Effective mass along ∇x from the ground state's density, in a face-centred cubic lattice with space group Fd3̄

In the infinite continuum, H = −∇² + (∇²√ρ)/√ρ has ground state √ρ, where

ρ = 1 + 0.08 C₁
C₁ = cos(5x + 3y + z) + cos(5x + 3y − z) − cos(5x − 3y + z) + cos(5x − 3y − z) + cyclic

For small k along ∇x the lowest band is φ|k|². Bound φ = m/m*, which is also a mean-field condensate's superfluid fraction at this density. “+ cyclic” adds the two images, under x → y → z → x, of all the terms before it in its sum.

Bounds and percentage ranges are rounded outwards (lower limits down, upper ones up). Percentages come from the printed numbers.

For periodic u, the state √ρ exp(iκ(x + u)) has energy κ²J, where J = ⟨ρ|∇(x + u)|²⟩ is a mean over the cell. The best u is exact to order κ², so φ = min J. Subdividing the cell proves 0.32 ≤ ρ ≤ 1.68, so φ ≥ 0.32. By Cauchy–Schwarz, any conserved current also gives a lower bound. A uniform one gives φ ≥ 1/⟨1/ρ⟩ ≥ 0.95, and straight streamlines (Leggett) the mean of each line's harmonic mean, φ ≥ 0.95. At fixed x, ρ averages to 1, so no u(x) improves on φ ≤ 1.

Any u has a residual r = ∇·ρ∇(x + u), and correcting it would lower J by exactly ⟨r (−∇·ρ∇)⁻¹ r⟩. Replacing ρ there by its extremes puts the minimum between J − R/0.32 and J − R/1.68, where R = ⟨r (−∇²)⁻¹ r⟩. These 36 waves are needed, with −∇²f = tf:

wave | t | mean square
f₁ = sin(5x + 3y) cos z − cos(5x − 3y) sin z | 35 | 1/2
f₂ = sin(3x + y) cos 5z + cos(3x − y) sin 5z | 35 | 1/2
f₃ = cos(x + 5y) sin 3z + sin(x − 5y) cos 3z | 35 | 1/2
f₄ = sin 4x sin 2y sin 2z | 24 | 1/8
f₅ = cos 2x cos 4y sin 2z | 24 | 1/8
f₆ = cos 2x sin 2y cos 4z | 24 | 1/8
f₇ = cos 4x sin 4y cos 2z | 36 | 1/8
f₈ = cos 4x cos 2y sin 4z | 36 | 1/8
f₉ = sin 2x sin 4y sin 4z | 36 | 1/8
f₁₀ = cos 6x sin 2y | 40 | 1/4
f₁₁ = cos 2x sin 6z | 40 | 1/4
f₁₂ = sin 6x cos 2y cos 2z | 44 | 1/8
f₁₃ = sin 2x cos 6y cos 2z | 44 | 1/8
f₁₄ = sin 2x cos 2y cos 6z | 44 | 1/8
f₁₅ = cos 6x sin 2y cos 4z | 56 | 1/8
f₁₆ = sin 4x sin 6y sin 2z | 56 | 1/8
f₁₇ = cos 2x cos 4y sin 6z | 56 | 1/8
f₁₈ = cos 8x cos 2y sin 4z | 84 | 1/8
f₁₉ = cos 4x sin 8y cos 2z | 84 | 1/8
f₂₀ = sin 2x sin 4y sin 8z | 84 | 1/8
f₂₁ = sin 8x cos 4y cos 4z | 96 | 1/8
f₂₂ = sin 4x cos 8y cos 4z | 96 | 1/8
f₂₃ = sin 4x cos 4y cos 8z | 96 | 1/8
f₂₄ = cos 10x sin 2z | 104 | 1/4
f₂₅ = sin 8x sin 2y sin 6z | 104 | 1/8
f₂₆ = cos 6x cos 8y sin 2z | 104 | 1/8
f₂₇ = cos 2x sin 10y | 104 | 1/4
f₂₈ = cos 2x sin 6y cos 8z | 104 | 1/8
f₂₉ = cos 8x sin 4y cos 6z | 116 | 1/8
f₃₀ = sin 6x sin 8y sin 4z | 116 | 1/8
f₃₁ = cos 4x cos 6y sin 8z | 116 | 1/8
f₃₂ = cos 10x sin 6y | 136 | 1/4
f₃₃ = cos 6x sin 10z | 136 | 1/4
f₃₄ = sin 10x cos 6y cos 2z | 140 | 1/8
f₃₅ = sin 6x cos 2y cos 10z | 140 | 1/8
f₃₆ = sin 2x cos 10y cos 6z | 140 | 1/8

∇x·∇C₁ = −10 f₁ − 6 f₂ − 2 f₃. So u = 0 has r = −0.8 f₁ − 0.48 f₂ − 0.16 f₃ and R = 0.8²×(1/2)/35 + 0.48²×(1/2)/35 + 0.16²×(1/2)/35 ≈ 0.01280, giving 0.960 ≤ φ ≤ 0.993. Next vary u in f₁, f₂ and f₃.

−∇·(C₁∇f₁) = −12 f₄ + 12 f₆ − 18 f₈ + 18 f₉ + 22 f₁₂ + 22 f₁₄ − 28 f₁₅ − 28 f₁₇ + 42 f₁₈ + 42 f₁₉ + 48 f₂₁ + 48 f₂₂ − 52 f₂₄ − 52 f₂₅ + 52 f₂₆ + 58 f₂₉ − 58 f₃₀ + 68 f₃₂ + 70 f₃₄
−∇·(C₁∇f₂) = 12 f₅ − 12 f₆ − 18 f₇ − 18 f₉ + 20 f₁₀ + 22 f₁₃ − 22 f₁₄ + 28 f₁₆ + 28 f₁₇ + 42 f₁₈ − 42 f₂₀ + 48 f₂₁ + 48 f₂₃ − 52 f₂₅ + 52 f₂₈ + 58 f₂₉ + 58 f₃₁ + 68 f₃₃ + 70 f₃₅
−∇·(C₁∇f₃) = 12 f₄ − 12 f₅ − 18 f₇ + 18 f₈ + 20 f₁₁ + 22 f₁₂ − 22 f₁₃ − 28 f₁₅ + 28 f₁₆ − 42 f₁₉ + 42 f₂₀ − 48 f₂₂ + 48 f₂₃ + 52 f₂₆ − 52 f₂₇ − 52 f₂₈ − 58 f₃₀ + 58 f₃₁ + 70 f₃₆

With coefficients c₁, c₂ and c₃, J = 1 + 0.8 c₁ + 0.48 c₂ + 0.16 c₃ + 17.5 c₁² + 17.5 c₂² + 17.5 c₃². Near its minimum, u = −0.023 f₁ − 0.014 f₂ − 0.005 f₃ has J ≈ 0.987205 and
r = 0.005 f₁ + 0.01 f₂ + 0.015 f₃ − 0.01728 f₄ + 0.00864 f₅ + 0.00864 f₆ − 0.02736 f₇ − 0.02592 f₈ + 0.01296 f₉ + 0.0224 f₁₀ + 0.008 f₁₁ + 0.04928 f₁₂ + 0.01584 f₁₃ + 0.01584 f₁₄ − 0.06272 f₁₅ + 0.04256 f₁₆ − 0.02016 f₁₇ + 0.12432 f₁₈ + 0.06048 f₁₉ − 0.03024 f₂₀ + 0.14208 f₂₁ + 0.06912 f₂₂ + 0.07296 f₂₃ − 0.09568 f₂₄ − 0.15392 f₂₅ + 0.11648 f₂₆ − 0.0208 f₂₇ + 0.03744 f₂₈ + 0.17168 f₂₉ − 0.12992 f₃₀ + 0.08816 f₃₁ + 0.12512 f₃₂ + 0.07616 f₃₃ + 0.1288 f₃₄ + 0.0784 f₃₅ + 0.028 f₃₆.
Then R ≈ 0.000296 (its largest parts being 11% from f₂₉, 9.7% from f₃₂ and 9.6% from f₂₅), so 0.98628 ≤ φ ≤ 0.98703. The best u has the symmetry of ∇x·∇ρ, and all such waves up to a cutoff give:

symmetrized waves in u | J ≤ | φ ≥ | φ ≤ | width/(1 − φ) | time
28 with t ≤ 35 | 0.98720 | 0.98631 | 0.98704 | 5.6% | 4 ms
65 with t ≤ 59 | 0.98717 | 0.98637 | 0.98702 | 5.0% | 2 ms
150 with t ≤ 107 | 0.98703 | 0.98664 | 0.98696 | 2.4% | 6 ms
298 with t ≤ 171 | 0.986904 | 0.986879 | 0.986899 | 0.15% | 6 ms

So 1.013274 ≤ m*/m ≤ 1.013296. Second order in ρ − 1 gives 1 − 0.01280, which is provably too high, by 2.2% to 2.5% of 1 − φ.

Changing the modulation gives:

ρ | second order | certified φ
1 + 0.04 C₁ | 0.9968 | [0.9967, 0.9968]